Two-electron density-matrix bounds for aluminium trichloride (AlCl₃), (8e, 8o)

The model geometry is planar D3h, with these bond lengths in Å: each Al–Cl 2.08. H is the Coulomb Hamiltonian of 8 electrons in the 8 natural orbitals of a ¹A₁ CASSCF/cc-pVDZ solution, with 28 inner orbitals (13 a₁, 2 a₂, 4 b₁, 9 b₂) kept full. This finite model is defined by its integrals in double precision, and its lower bounds say nothing about the continuum.

Orbitals (C2v labels; main atomic weights; outer means beyond the valence shells):
1 (b₁): π(Al–Cl2, Al–Cl3); Cl2/Cl3 3p 90%, Al 3p 9%
2 (a₁): σ(Al–Cl1); Cl1 3p 75%, Cl1 3s 10%
3 (b₂): σ(Al–Cl2, Al–Cl3); Cl2/Cl3 3p 85%
4 (a₁): σ(Al–Cl2, Al–Cl3); Cl2/Cl3 3p 73%, Cl2/Cl3 3s 10%
5 (a₁): partly outer
6 (b₂), 7 (a₁): outer
8 (b₁): partly outer

The determinant Φ with occupations |22220000⟩ lies at −1620.6513 hartree. E is H's lowest singlet eigenvalue, in millihartree (mEh) from there, and −E will be called the correlation energy. How closely does each positivity condition bound E, and what does it forbid?

Energy bounds are rounded outwards (lower ones down, upper ones up). The gaps and percentages that follow come from the printed numbers, and are rounded down where marked ≥.

⟨H⟩ is linear in the one- and two-electron density matrices (the moments), so its minimum under conditions that every state obeys is a lower bound, here certified in interval arithmetic. The minimizing moments are called the optimum. With annihilators a, occupations n = a†a and their total N, ⟨B†B⟩ ≥ 0 for any linear combination B of monomials aa (D), a†a† (Q) or a†a (G). For aaa (T1) or a†aa (T2), the three-electron terms cancel in ⟨B†B + BB†⟩ ≥ 0. The moments are spin-invariant, and obey the sum rules ⟨X(N − 8)⟩ = ⟨XS_z⟩ = 0 for X = 1 or a†a. So the 8 electrons form 10 singlet and 18 triplet pairs, as do the 8 holes. The 352 distinct moments fill blocks of these sizes.
operators | A₁ | A₂ | B₁ | B₂
D, Q, spin 0 | 16 | 4 | 8 | 8
D, Q, spin 1 | 8 | 4 | 8 | 8
G, spin 0 | 24 | 8 | 16 | 16
G, spin 1 | 24 | 8 | 16 | 16
T1, spin 1/2 | 52 | 32 | 42 | 42
T1, spin 3/2 | 12 | 16 | 14 | 14
T2, spin 1/2 | 160 | 96 | 128 | 128
T2, spin 3/2 | 64 | 48 | 56 | 56

H couples Φ by V = 98 mEh to a function with occupations |22111100⟩ that lies Δ = 1912 above it, so those two alone reach about Δ/2 − √(V² + Δ²/4) = −5.0. Full CI (492 ¹A₁ functions) gives a state Ψ with the leading weights |22220000⟩ 0.978, |22111100⟩ 0.0042, |20220020⟩ 0.0026, |20221010⟩ 0.0021, |12211001⟩ 0.0019, |12120101⟩ 0.0017 and occupations 1.994, 1.988, 1.986, 1.986, 0.016, 0.011, 0.010, 0.007. Ψ proves E ≤ −35.7796 and is numerically exact, so a lower bound's gap to that is its own slack. Among cheaper upper bounds, CISD (51 functions) gives −35.17, CISDT (159 functions) gives −35.20 and CISDTQ (333 functions) gives −35.7755.

In the ladder, Pauli caps each spin orbital at one electron. An eigenvalue is the least value of a condition's mean square over B with coefficients of norm 1, and the last column has those below −10⁻⁵ of the next two conditions, at each optimum.
conditions | E ≥ | gap | gap over −E | seconds | eigenvalues
D | −3064 | 3028.2204 | 8464% | 0.04 | Q −3.0, G −12
D+Pauli | −2538 | 2502.2204 | 6993% | 0.05 | Q −1.0, G −6.0
DQ | −123.8 | 88.0204 | 246% | 0.06 | G −0.51, T1 −0.057
DG | −39.65 | 3.8704 | 11% | 0.09 | Q −0.010, T1 −0.0088
DQG | −38.34 | 2.5604 | 7.2% | 0.1 | T1 −0.0027, T2 −0.0037
DQG+T1 | −36.133 | 0.3534 | 0.99% | 0.2 | T2 −0.00050
DQG+T2 | −35.8023 | 0.0227 | 0.063% | 1.4 | –
DQG+T1+T2 | −35.8023 | 0.0227 | 0.063% | 1.6 | –

D alone lets orbital 3 [σ(Al–Cl2, Al–Cl3)] hold 3.91 electrons, and Pauli closes 17% of the D gap.

The D+Pauli optimum violates Q, for example on orbital 2 [σ(Al–Cl1)]. For B = a†₂↑a†₂↓, B†B = (1−n₂↑)(1−n₂↓) = 1 − n₂↑ − n₂↓ + n₂↑n₂↓ has the mean 0.005 in Ψ, but −0.964 in that optimum. In all, Q closes 96% of the D+Pauli gap. Imposing this inequality alone gives E ≥ −2131, or 17% of the gain from Q.

The DQ optimum violates G, for example on orbitals 1 [π(Al–Cl2, Al–Cl3)] and 4 [σ(Al–Cl2, Al–Cl3)]. Take B₁ = a†₄↓a₁↓ and B₂ = a†₁↑a₄↑.
rounded mean of | Ψ | DQ
B₁†B₁ = n₁↓(1−n₄↓) = n₁↓ − n₁↓n₄↓ | 0.006 | −0.002
B₂†B₂ = (1−n₁↑)n₄↑ = n₄↑ − n₁↑n₄↑ | 0.002 | −0.002
B₁†B₂ = a†₁↓a₄↓a†₁↑a₄↑ = a†₁↑a†₁↓a₄↓a₄↑ | 0.001 | 0.014
The last column's −0.002 for B₁ is already impossible, and the cross term makes it worse. For B = B₁ − B₂, ⟨B†B⟩ = −0.002 − 0.002 − 2×0.014 = −0.032, against 0.006 in Ψ. In all, G closes 97% of the DQ gap. Imposing this 2×2 block alone gives E ≥ −122.8, or 1.2% of the gain from G. All of G on these 2 orbitals gives E ≥ −122.1, or 2.0% of that gain.

The DG optimum violates Q, for example on orbitals 3, 4 [σ(Al–Cl2, Al–Cl3)] and 5, 8 [partly outer]. Take B₁ = a†₈↑a†₈↓, B₂ = a†₅↑a†₅↓, B₃ = a†₃↑a†₃↓ and B₄ = a†₄↑a†₄↓.
rounded mean of | Ψ | DG
B₁†B₁ = (1−n₈↑)(1−n₈↓) = 1 − n₈↑ − n₈↓ + n₈↑n₈↓ | 0.9943 | 0.9936
B₂†B₂ = (1−n₅↑)(1−n₅↓) = 1 − n₅↑ − n₅↓ + n₅↑n₅↓ | 0.9870 | 0.9885
B₃†B₃ = (1−n₃↑)(1−n₃↓) = 1 − n₃↑ − n₃↓ + n₃↑n₃↓ | 0.0034 | 0.0049
B₄†B₄ = (1−n₄↑)(1−n₄↓) = 1 − n₄↑ − n₄↓ + n₄↑n₄↓ | 0.0031 | 0.0047
B₁†B₂ = a₈↓a₈↑a†₅↑a†₅↓ = a†₅↑a†₅↓a₈↓a₈↑ | 0.0018 | 0.0039
B₁†B₃ = a₈↓a₈↑a†₃↑a†₃↓ = a†₃↑a†₃↓a₈↓a₈↑ | −0.0186 | −0.0327
B₁†B₄ = a₈↓a₈↑a†₄↑a†₄↓ = a†₄↑a†₄↓a₈↓a₈↑ | −0.0224 | −0.0421
B₂†B₃ = a₅↓a₅↑a†₃↑a†₃↓ = a†₃↑a†₃↓a₅↓a₅↑ | −0.0378 | −0.0485
B₂†B₄ = a₅↓a₅↑a†₄↑a†₄↓ = a†₄↑a†₄↓a₅↓a₅↑ | −0.0365 | −0.0394
B₃†B₄ = a₃↓a₃↑a†₄↑a†₄↓ = a†₄↑a†₄↓a₃↓a₃↑ | 0.0032 | −0.0014
For B = B₁ + B₂ + 9B₃ + 9B₄, the last column gives ⟨B†B⟩ = 0.9936 + 0.9885 + 81×0.0049 + 81×0.0047 + 2×0.0039 − 18×0.0327 − 18×0.0421 − 18×0.0485 − 18×0.0394 − 162×0.0014 = −0.3879, against 0.9544 in Ψ. In all, Q closes 34% of the DG gap. Imposing this 4×4 block alone gains next to nothing. All of Q on these 4 orbitals gains next to nothing.

The DQG optimum violates T1, for example on orbitals 1 [π(Al–Cl2, Al–Cl3)], 4 [σ(Al–Cl2, Al–Cl3)] and 8 [partly outer]. Take B₁ = a₈↑a₄↓a₄↑ and B₂ = a₈↑a₁↓a₁↑ (braces are anticommutators).
rounded mean of | Ψ | DQG
{B₁†, B₁} = n₄↑n₄↓n₈↑ + (1−n₄↑)(1−n₄↓)(1−n₈↑) = 1 − n₄↑ − n₄↓ − n₈↑ + n₄↑n₄↓ + n₄↑n₈↑ + n₄↓n₈↑ | 0.0045 | 0.0034
{B₂†, B₂} = n₁↑n₁↓n₈↑ + (1−n₁↑)(1−n₁↓)(1−n₈↑) | 0.0011 | −0.0003
{B₁†, B₂} = [n₈↑ + (1−n₈↑)]a†₄↑a†₄↓a₁↓a₁↑ = a†₄↑a†₄↓a₁↓a₁↑ | 0.0012 | 0.0021
The last column's −0.0003 for B₂ is already impossible, and the cross term makes it worse. For B = B₁ − 2B₂, ⟨B†B + BB†⟩ = 0.0034 − 4×0.0003 − 4×0.0021 = −0.0062, against 0.0041 in Ψ. In all, T1 closes 86% of the DQG gap. Imposing this 2×2 block alone gives E ≥ −38.18, or 7.2% of the gain from T1. All of T1 on these 3 orbitals gives E ≥ −38.17, or 7.7% of that gain.

The DQG optimum violates T2, for example on orbitals 1 [π(Al–Cl2, Al–Cl3)], 6 [outer] and 8 [partly outer]. Take B₁ = a†₈↓a₆↑a₁↑ and B₂ = a†₆↓a₈↑a₁↑.
rounded mean of | Ψ | DQG
{B₁†, B₁} = n₁↑n₆↑(1−n₈↓) + (1−n₁↑)(1−n₆↑)n₈↓ = n₈↓ + n₁↑n₆↑ − n₁↑n₈↓ − n₆↑n₈↓ | 0.0052 | 0.0046
{B₂†, B₂} = n₁↑(1−n₆↓)n₈↑ + (1−n₁↑)n₆↓(1−n₈↑) | 0.0010 | 0.0000
{B₁†, B₂} = −[n₁↑ + (1−n₁↑)]a†₆↑a†₆↓a₈↓a₈↑ = −a†₆↑a†₆↓a₈↓a₈↑ | −0.0015 | −0.0024
In the last column B₂ has a mean square of about zero, which by Cauchy–Schwarz leaves no room for such a cross term. For B = B₁ + 2B₂, ⟨B†B + BB†⟩ = 0.0046 + 4×0.0000 − 4×0.0024 = −0.0050, against 0.0032 in Ψ. In all, T2 closes 99.1% of the DQG gap. Imposing this 2×2 block alone gives E ≥ −38.23, or 4.3% of the gain from T2. All of T2 on these 3 orbitals gives E ≥ −37.98, or 14% of that gain.

The DQG+T1 optimum violates T2, for example on orbitals 1 [π(Al–Cl2, Al–Cl3)] and 8 [partly outer]. For B = a†₈↓a₈↑a₁↑, {B†, B} = n₁↑n₈↑(1−n₈↓) + (1−n₁↑)(1−n₈↑)n₈↓ = n₈↓ + n₁↑n₈↑ − n₁↑n₈↓ − n₈↑n₈↓ has the mean 0.00004 in Ψ, but −0.00008 in that optimum. In all, T2 closes 94% of the DQG+T1 gap. Imposing this inequality alone gives E ≥ −36.106, or 8.2% of the gain from T2. All of T2 on these 2 orbitals gives E ≥ −36.106, or 8.2% of that gain.

The optima's moments, here and above, are uncertified. In this selection, n with no arrow counts both spins.
rounded mean of | Ψ | DQG+T1+T2 | DQG+T1 | DQG | DQ
n₁ | 1.994 | 1.994 | 1.994 | 1.992 | 1.965
n₂ | 1.988 | 1.988 | 1.988 | 1.988 | 1.966
n₃ | 1.986 | 1.986 | 1.986 | 1.985 | 1.965
n₄ | 1.986 | 1.986 | 1.986 | 1.986 | 1.965
n₅ | 0.016 | 0.016 | 0.017 | 0.018 | 0.035
n₆ | 0.011 | 0.011 | 0.011 | 0.012 | 0.035
n₇ | 0.010 | 0.010 | 0.010 | 0.011 | 0.034
n₈ | 0.007 | 0.007 | 0.007 | 0.009 | 0.035
a†₇↑a†₇↓a₂↓a₂↑ | −0.051 | −0.051 | −0.052 | −0.054 | −0.098
a†₅↑a†₅↓a₃↓a₃↑ | −0.038 | −0.038 | −0.041 | −0.053 | −0.043
a†₅↑a†₅↓a₄↓a₄↑ | −0.037 | −0.037 | −0.035 | −0.024 | −0.096

So −35.8023 ≤ E ≤ −35.7796. CISD provably holds at least 35.17/38.34 ≥ 91.7% of the correlation energy by DQG, and 35.17/35.8023 ≥ 98.2% by DQG+T1+T2.